The order of the low levels of He₃H⁵⁺ (regular tetrahedron, R = 0.8 bohr)

Two electrons move in the continuum around fixed nuclei: He(1), He(2), He(3) and H form a regular tetrahedron of edge R, where R = 0.8. In atomic units Ĥ = h₁ + h₂ + 1/r₁₂, with h = −∇²/2 − 2/r_He(1) − 2/r_He(2) − 2/r_He(3) − 1/r_H. Energies omit the nuclear repulsion, 3·2/0.8 + 3·4/0.8 = 22.5. The point group is C3v, with He(1) at (0.23, 0.40, −0.09), He(2) at (0.23, −0.40, −0.09), He(3) at (−0.46, 0, −0.09) and H at (0, 0, 0.56). Levels are numbered 1¹A₁, 2¹A₁, … in each sector. How much of their order can be proved?

Bounds are rounded outwards (lower ones down, upper ones up). Gaps come from the printed numbers.

The states of h below −1.29 are counted by the eigenvalues above 1 of its Birman–Schwinger kernel. Expanding that in 2024 Sturmians, with a bound on the rest, shows that eigenvalue number 30 is at most 0.945, so there are only 29: 10×a₁ + 9×e + a₂. Gaussian orbitals |i⟩ approximate those, and 2×a₁ + 2×e more allow for correlation. Bounds on their residuals prove h ≥ Σ eᵢ|i⟩⟨i| − 1.29(1 − P), where P projects on all 35. These are the main ones used below, with their radius about the centre of charge, their mean inverse distance from each kind of centre (which shows where they sit) and their e:

orbital | √⟨r²⟩ | ⟨1/r_He(1)⟩ | ⟨1/r_H⟩ | e
1a₁ | 0.612 | 1.86 | 1.51 | −9.282
1e | 0.889 | 1.52 | 1.10 | −5.645
2a₁ | 1.00 | 1.12 | 1.62 | −4.932
3a₁ | 1.54 | 0.85 | 0.78 | −3.613
2e | 1.6 | 0.82 | 0.73 | −2.813
4a₁ | 1.6 | 0.75 | 0.84 | −2.701
3e | 1.7 | 0.72 | 0.75 | −2.645
4e | 2.1 | 0.66 | 0.58 | −2.490
5a₁ | 2.2 | 0.58 | 0.70 | −2.335

Without repulsion a configuration has its bare energy, the sum of its e. A state with an electron outside P is only known to lie above −9.282 − 1.29 = −10.572, a ceiling on every bound from these orbitals. Bazley's projection restores part of the repulsion: by Cauchy–Schwarz, 1/r₁₂ is at least the operator that is (Q r₁₂ Q)⁻¹ on a set Q of configurations and 0 elsewhere, so that replacement lowers every level. Here Q holds all 1225 products, and the true Ĥ in the same space gives upper bounds (27 s). Each gap is relative to the level's distance below the one-electron ion at −9.280.

level | leading configuration (uncertified) | its bare energy | lower | upper | gap
1¹A₁ | (1a₁)² 99% | −9.282 − 9.282 = −18.564 | −17.130 | −17.004 | 1.6%
1³E | 1a₁ 1e over 99% | −9.282 − 5.645 = −14.927 | −13.966 | −13.920 | 0.99%
1¹E | 1a₁ 1e 97% | −9.282 − 5.645 = −14.927 | −13.636 | −13.463 | 4.1%
1³A₁ | 1a₁ 2a₁ 99% | −9.282 − 4.932 = −14.214 | −13.304 | −13.258 | 1.2%
2¹A₁ | 1a₁ 2a₁ 97% | −9.282 − 4.932 = −14.214 | −13.104 | −12.974 | 3.5%
2³A₁ | 1a₁ 3a₁ 98% | −9.282 − 3.613 = −12.895 | −12.202 | −12.178 | 0.83%
3¹A₁ | 1a₁ 3a₁ 96% | −9.282 − 3.613 = −12.895 | −12.111 | −12.044 | 2.4%
2³E | 1a₁ 2e 94% | −9.282 − 2.813 = −12.095 | −11.419 | −11.388 | 1.5%
2¹E | 1a₁ 2e 93% | −9.282 − 2.813 = −12.095 | −11.407 | −11.369 | 1.8%
3³A₁ | 1a₁ 4a₁ 96% | −9.282 − 2.701 = −11.983 | −11.320 | −11.289 | 1.5%
4¹A₁ | 1a₁ 4a₁ 95% | −9.282 − 2.701 = −11.983 | −11.310 | −11.276 | 1.7%
3³E | 1a₁ 3e 95% | −9.282 − 2.645 = −11.927 | −11.284 | −11.257 | 1.4%
3¹E | 1a₁ 3e 95% | −9.282 − 2.645 = −11.927 | −11.274 | −11.244 | 1.5%
4³E | 1a₁ 4e 93% | −9.282 − 2.490 = −11.772 | −11.233 | −11.190 | 2.3%
4¹E | 1a₁ 4e 93% | −9.282 − 2.490 = −11.772 | −11.211 | −11.130 | 4.4%
4³A₁ | 1a₁ 5a₁ 96% | −9.282 − 2.335 = −11.617 | −11.121 | −11.078 | 2.4%
5¹A₁ | 1a₁ 5a₁ 92% | −9.282 − 2.335 = −11.617 | −11.095 | −11.014 | 4.7%

The same calculation puts every other level at −10.773 or above, so exactly 5·1 + 4·2 + 4·3 + 4·6 = 49 states lie lower, counting each level's spin and spatial degeneracy. The proved order is 1¹A₁ < 1³E < 1¹E < 1³A₁ < 2¹A₁ < 2³A₁ < 3¹A₁ < {2³E, 2¹E} < {3³A₁, 4¹A₁, 3³E, 3¹E} < {4³E, 4¹E} < {4³A₁, 5¹A₁}, with chains of overlapping enclosures in braces. Within braces, 3³A₁ lies below 3³E and 3¹E; 4¹A₁ lies below 3¹E.

Separate Temple–Lehmann bounds with correlated Gaussians, listed only where they beat Bazley's and at least halve the gap, narrow 1¹A₁ to [−17.0161076, −17.0160881], 1³E to [−13.925145, −13.924876] and 1¹E to [−13.489881, −13.489459].

Where one configuration makes up at least half of both a triplet and a singlet of the same symmetry, the best of these enclosures test Hund's rule. The means are those of the pure configuration in each spin:

configuration | levels | ⟨r₁₂⟩ | ⟨1/r₁₂⟩ | singlet − triplet | lower level
1a₁ 1e | 1³E, 1¹E | 1.13, 0.858 | 1.02, 1.55 | [0.434995, 0.435686] | triplet
1a₁ 2a₁ | 1³A₁, 2¹A₁ | 1.19, 0.992 | 0.977, 1.31 | [0.154, 0.330] | triplet
1a₁ 3a₁ | 2³A₁, 3¹A₁ | 1.56, 1.53 | 0.739, 0.905 | [0.067, 0.158] | triplet
1a₁ 2e | 2³E, 2¹E | 1.60, 1.58 | 0.745, 0.806 | [−0.019, 0.050] | undecided
1a₁ 4a₁ | 3³A₁, 4¹A₁ | 1.62, 1.61 | 0.728, 0.771 | [−0.021, 0.044] | undecided
1a₁ 3e | 3³E, 3¹E | 1.67, 1.66 | 0.704, 0.741 | [−0.017, 0.040] | undecided
1a₁ 4e | 4³E, 4¹E | 2.02, 2.01 | 0.594, 0.660 | [−0.021, 0.103] | undecided
1a₁ 5a₁ | 4³A₁, 5¹A₁ | 2.19, 2.18 | 0.553, 0.616 | [−0.017, 0.107] | undecided